Spectral gap of a quantum graph with 13 vertices and 17 wires

The wires are AB, GI of length 1; AJ, CJ, EF, EM, FH of length 2; BC, BE, GH, HJ of length 3; AI, BD, CK, DG, DL, FI of length 4. The Hamiltonian is −d²/dx², with ψ continuous and outgoing slopes that add up to zero at each vertex, so λ₁ = 0. Bound the gap λ₂. How far does it rise when two vertices are merged?

Bounds are rounded outwards (lower ones down, upper ones up). Percentages and ratios come from the printed bounds.

Cutting CK, DL or EM disconnects the graph, so rearrangement compares it only with an interval of the same length 48 (Nicaise): λ₂ ≥ π²/2304 ≥ 0.00428.

From above, take ψ linear on each wire, with A = −2, B = −1, C = −5, D = 7, E = −2, F = −1, G = 2, H = −1, I = 1, J = −3, K = −8, L = 12, M = −2.

wire | ℓ | ∫ψ′² | ∫ψ | ∫ψ²
AB | 1 | 1 | −3/2 | 7/3
AI | 4 | 9/4 | −2 | 4
AJ | 2 | 1/2 | −5 | 38/3
BC | 3 | 16/3 | −9 | 31
BD | 4 | 16 | 12 | 172/3
BE | 3 | 1/3 | −9/2 | 7
CJ | 2 | 2 | −8 | 98/3
CK | 4 | 9/4 | −26 | 172
DG | 4 | 25/4 | 18 | 268/3
DL | 4 | 25/4 | 38 | 1108/3
EF | 2 | 1/2 | −3 | 14/3
EM | 2 | 0 | −4 | 8
FH | 2 | 0 | −2 | 2
FI | 4 | 1 | 0 | 4/3
GH | 3 | 3 | 3/2 | 3
GI | 1 | 1 | 3/2 | 7/3
HJ | 3 | 4/3 | −6 | 13
all | 48 | 49 | 0 | 812

Its mean is zero, so λ₂ ≤ 49/812 = 7/116 ≤ 0.06035.

On all such functions, ∫ψ′² − 0.057∫ψ² has the diagonal (1.617, 1.708, 0.9123, 0.522, 1.200, 1.098, 1.431, 1.015, 1.329, 1.200, 0.174, 0.174, 0.462) and the off-diagonals −1.0095 for ℓ = 1, −0.519 for ℓ = 2, −0.3618 for ℓ = 3 and −0.288 for ℓ = 4. Of its pivots 1.62, 1.08, 0.791, 0.433, 1.03, 0.837, 1.23, 0.573, −0.330, 2.07, 0.084, 0.018, 0.148, one is negative, so these functions' gap exceeds 0.057. The rest of a general ψ vanishes at the vertices, adds its energy without a cross term, and costs at least π²/16. By Cauchy–Schwarz, 1/λ₂ ≤ 1/0.057 + 16/π², so λ₂ ≥ 0.05217. Dividing the wires into equal elements, the same two arguments give:

length | nodes | lower | upper | width/upper | time
1 | 44 | 0.05530 | 0.05562 | 0.58% | 2 ms
1/2 | 92 | 0.055346 | 0.055424 | 0.14% | 7 ms
1/4 | 188 | 0.055356 | 0.055376 | 0.036% | 20 ms
1/8 | 380 | 0.0553591 | 0.0553641 | 0.0090% | 0.1 s

On a wire of length ℓ, a solution of energy k² is fixed by its end values, which allows an exact count. The number of levels below k² is Σ⌊kℓ/π⌋ plus the number of negative Gaussian pivots of the vertex matrix with diagonal Σ cot kℓ and off-diagonals −1/sin kℓ.

Here every kℓ is below π, so only the pivots count.

k | pivots, A to M | count
0.23528 | 6.87, 4.57, 3.35, 1.80, 4.37, 3.55, 5.19, 2.42, −1.61, 8.12, 0.326, 0.020, 0.0041 | 1
0.23529 | 6.87, 4.57, 3.35, 1.80, 4.37, 3.55, 5.19, 2.42, −1.61, 8.12, 0.326, 0.020, −0.0017 | 2

The count alone gives 0.0553566 ≤ λ₂ ≤ 0.0553614, and its lower bound is 13 times the first one. The elements' best lower bound is sharper, so in all 0.0553591 ≤ λ₂ ≤ 0.0553614.

Merging is one constraint, so the new gap lies between λ₂ and λ₃. The same count gives λ₃ ≤ 0.07452, and is repeated for eight of the 78 pairs, starting where the trial ψ differs most.

merged | trial ψ at its vertices | new λ₂ ≥ | new λ₂ ≤ | change of midpoint
K with L | −8, 12 | 0.073375 | 0.073376 | +33%
I with L | 1, 12 | 0.064455 | 0.064456 | +16%
B with K | −1, −8 | 0.059907 | 0.059908 | +8.2%
G with J | 2, −3 | 0.061737 | 0.061739 | +12%
B with G | −1, 2 | 0.057684 | 0.057686 | +4.2%
F with I | −1, 1 | 0.056726 | 0.056727 | +2.5%
E with H | −2, −1 | 0.055430 | 0.055431 | +0.13%
F with H | −1, −1 | 0.055359 | 0.055361 | unresolved

Among these, the largest rise is 33%, for K with L.